Magnetization steps of spins 1 on a ring of 19

All 19 sites have spin s = 1. H = Σ J Sᵢ·Sⱼ over 19 bonds:
J = 1 on the path 1–2–…–19, 1–19
Bound the lowest energy E(S) of each total spin. With M the total Sᶻ, which M are provably the ground state's in H − hM?

Bounds on E(S) are rounded outwards (lower ones down, upper ones up), and the largest ε is rounded up. Gaps, steps and percentages come from the printed numbers.

The polarized state has E(19) = 19×1 = 19. A magnon Σ uᵢS⁻ᵢ lowers this by ε if εuᵢ = Σⱼ J sⱼ(uᵢ − uⱼ). Here Σⱼ J sⱼ is 2 on every site, which leads to ε(ε⁹ − 19ε⁸ + 152ε⁷ − 665ε⁶ + 1729ε⁵ − 2717ε⁴ + 2508ε³ − 1254ε² + 285ε − 19)² = 0. The largest ε is just under 3.9728 (2-fold). With each spin split into 2s spins 1/2, magnons are bosons whose hard cores and SᶻSᶻ repulsion (J > 0) only raise the energy, so E(19 − k) ≥ 19 − 3.9728k, and ε is the saturation field.

For S = 5, split H − 2M into solvable pieces and their symmetry images, whose minima add up to a lower bound. S(A) sums the spins on the sites A, and a ⊗ b → c gives the sizes of two spins and of their sum. M′ is a piece's own M:
  S₁·S₂ − M′ is least at 1 ⊗ 1 → 0: −2 − 1×0 = −2 [19 images]
The pieces' fields total 2×1 = 2 on every site. The sum is −19×2 = −38, so at M = S, E(S) ≥ −38 + 2S.

A moment bound minimizes ⟨H⟩ requiring only ⟨O†O⟩ ≥ 0 for spin polynomials O of a given degree (at degree 3, scalars and vectors on connected sites), and that S² acts as S(S+1) in the moments used. From degree 2 it also uses two facts about a sector's lowest state: ⟨[H, Sᵢ·Sⱼ×Sₖ]⟩ = 0, and ⟨[O, [H, O]]⟩ ≥ 0 for O = Σ c Sᵢ·Sⱼ. At S = 5 the sizes are 9 (<0.1 s), 459 (1 s) and 615 (2 s) moments. Certified bounds on E(S), with the pieces retuned for each S:
S | multiplets | magnons ≥ | pieces ≥ | degree 1 ≥ | degree 2 ≥ | degree 3 ≥ | trial ≤
18 | 18 | 15.027 | 15.000 | −1.728 | 14.614 | 14.971 | 15.028
17 | 171 | 11.054 | 11.000 | −5.491 | 10.438 | 10.964 | 11.109
16 | 1121 | 7.081 | 7.000 | −9.046 | 6.473 | 7.024 | 7.295
15 | 5643 | 3.108 | 3.000 | −12.391 | 2.721 | 3.267 | 3.633
14 | 23,085 | −0.864 | −1.000 | −15.528 | −0.818 | −0.281 | 0.155
13 | 79,458 | −4.837 | −5.000 | −18.455 | −4.143 | −3.612 | −3.118
12 | 235,467 | −8.810 | −9.000 | −21.173 | −7.254 | −6.724 | −6.183
11 | 610,470 | −12.783 | −13.000 | −23.682 | −10.149 | −9.626 | −9.041
10 | 1,400,528 | −16.756 | −17.000 | −25.982 | −12.827 | −12.322 | −11.699
9 | 2,866,302 | −20.728 | −20.000 | −28.073 | −15.287 | −14.806 | −14.158
8 | 5,261,670 | −24.701 | −22.000 | −29.955 | −17.526 | −17.077 | −16.414
7 | 8,690,638 | −28.674 | −24.000 | −31.628 | −19.542 | −19.132 | −18.463
6 | 1.3×10⁷ | −32.647 | −26.000 | −33.091 | −21.331 | −20.964 | −20.298
5 | 1.7×10⁷ | −36.620 | −28.000 | −34.346 | −22.890 | −22.570 | −21.909
4 | 2.1×10⁷ | −40.592 | −28.500 | −35.391 | −24.212 | −23.938 | −23.292
3 | 2.2×10⁷ | −44.565 | −28.500 | −36.228 | −25.283 | −25.053 | −24.440
2 | 1.9×10⁷ | −48.538 | −28.500 | −36.855 | −26.087 | −25.896 | −25.355
1 | 1.3×10⁷ | −52.511 | −28.500 | −37.273 | −26.601 | −26.446 | −26.055
0 | 4,805,595 | −56.484 | −28.500 | −37.482 | −26.831 | −26.693 | −26.614

Relative to the spectrum's width, about 19 + 26.614 = 45.614, the worst gaps to the trial energies are 65% for magnons (at S = 0), 13% for pieces (at S = 5), 37% for degree 1 (at S = 18), 2.5% for degree 2 (at S = 9) and 1.5% for degree 3 (at S = 7).

M = S is lowest wherever its trial energy − hS is below the lower bound − hS′ of every other spin S′. That proves these steps below saturation:
  M = 0 between h = 0 and −26.446 + 26.614 = 0.168
This, at M = 0, spans 4.2% of the saturation field. The table leaves M = 1, 2, 3, 4, 5, 6, 7, 8, 9, 10, 11, 12, 13, 14, 15, 16, 17 and 18 undecided.